Pairing of 4 active electrons in shells of a spherical metal cluster: quasi-spin bounds

Above three frozen levels, the model keeps three levels (2s, 1f, 2p) at ε = 0, 1, 2.1 (in model units), with room for Ω = 1, 7, 3 time-reversed pairs. All 4 electrons are paired (seniority 0). With p_j pairs in level j, and S₊ = Σ S_j₊ creating a pair in any state,
H = 2 p₂ + 4.2 p₃ − G S₊S₋, G = 1.
Bound the lowest energy E in this sector.

Bounds are rounded outwards (lower ones down, upper ones up), and the terms that go into them to the safe side. Gaps come from the printed numbers, unless stated otherwise.

The levels are quasi-spins 1/2, 7/2, 3/2, with S_j₊S_j₋ = p_j(Ω_j − p_j + 1). The Fermi sea p = (1, 1, 0) gives E ≤ 2 − 1·(1·1 + 1·7) = −6. The total quasi-spin is ≤ 11/2, so its Casimir gives S₊S₋ ≤ 2·10 = 20 and E ≥ 2 − 1·20 = −18. The state φ that attains 20 fills each level to 2/11, and has energy (2/11)·26.6 − 20 ≤ −15.16.

Pair vibrations (RPA). Close the lowest level, with one pair and energy 0. Let b = S_j₋/√Ω_j above and S_j₊/√Ω_j below. Then b†b is at most the number of excitations and [b, b†] ≤ 1, so Bogoliubov's sum of squares for true bosons, if stable, still bounds H from below. Give the bosons the coupling 0.12, and bound the other 0.88 of G by the Casimir. The modes solve
1/z + 7/(2 − z) + 3/(4.2 − z) = 1/0.12.
At z = 0.889 the left side is at most 1.125 + 6.301 + 0.907 < 1/0.12, so this chemical potential is stable, and the root below that is ≤ 0.288. Its shift from the closed level gives the zero-point energy, and the extra pair counts at the chemical potential, so E ≥ 0 + 0.889 − (0.288 − 0) − 0.88·20 ≥ −17.00.

Cauchy–Schwarz. With weights w = 0.149, 0.576, 0.275 of sum 1, S₊S₋ ≤ Σ S_j₊S_j₋/w_j, so H ≥ Σ f_j(p_j) with convex f_j:
f₁ = −(1/0.149) p(2 − p), increments −6.71
f₂ = 2 p − (1/0.576) p(8 − p), increments −10.15, −6.68, −3.21, 0.26, 3.74, 7.21, 10.68
f₃ = 4.2 p − (1/0.275) p(4 − p), increments −6.71, 0.56, 7.84
The 2 smallest increments end at −6.71 (next: −6.71) and give p = (1, 1, 0), so E ≥ −6.712 − 10.153 + 0 ≥ −16.87.

Schur complement. The state φ draws 2 of 11 places without replacement, so its energy variance is (2·9/10)·[80.92/11 − (26.6/11)²] ≤ 2.7158. Orthogonal to φ the quasi-spin is ≤ 9/2, so S₊S₋ ≤ 1·9 and H ≥ 2 − 1·9 = −7. With φ's energy rounded down, the lower root of (−15.1637 − E)(−7 − E) = 2.7158 gives E ≥ −15.484.

Barta. No off-diagonal element of H is positive, so E is at least the least local energy Hψ/ψ of any ψ > 0. With the amplitude Π x_j^p_j on each placement of the 2 pairs, Hψ/ψ = Σ 2ε_j p_j − G[2 + (Σ p_j/x_j)(Σ (Ω_j − p_j) x_j)]. For x = 1, 0.817, 0.678, the four lowest of the 5 fillings p and the highest are
(0, 2, 0): 4 − 1·(2 + 2.447981·7.119) ≥ −15.4272
(1, 1, 0): 2 − 1·(2 + 2.2239903·6.936) ≥ −15.4256
(0, 0, 2): 8.4 − 1·(2 + 2.949853·7.397) ≥ −15.4201
(0, 1, 1): 6.2 − 1·(2 + 2.69892·7.258) ≥ −15.3888
(1, 0, 1): 4.2 − 1·(2 + 2.47493·7.075) ≥ −15.3102
So E ≥ −15.4272.

The projected BCS state (S₁₊ + 0.82 S₂₊ + 0.68 S₃₊)²|0⟩/2! has a squared norm of about 22.8, the t² coefficient of (1 + t) (1 + 0.6724 t)⁷ (1 + 0.4624 t)³. It has ⟨p⟩ ≈ 0.268, 1.33, 0.404 and, from unrounded values, Σ 2ε_j⟨p_j⟩ ≤ 4.35373 and ⟨S₊S₋⟩ ≥ 19.76218, so E ≤ 4.35373 − 1·19.76218 ≤ −15.4084. Barta's least and greatest local energies Hψ/ψ for a converged ψ > 0 (5 components, 10 ms) give −15.4086 ≤ E ≤ −15.4085, with ⟨p⟩ ≈ 0.269, 1.33, 0.402. That upper bound is a gain of 9.4085 on the sea, of which this projected state misses 0.0011%.

The column G = 1 gives the gap from each lower bound above to −15.4085, as a share of that gain. The other two use their own gains, and retuned, unrounded bounds.
method | G = 0.25 | G = 1 | G = 4 | time
Casimir | 169% | 28% | 6.1% | <1 ms
bosons | 71% | 17% | 3.9% | 30 ms
Cauchy–Schwarz | 71% | 16% | 13% | 40 ms
Schur | 66% | 0.80% | 0.0095% | <1 ms
Barta | 3.6% | 0.20% | 0.011% | 8 ms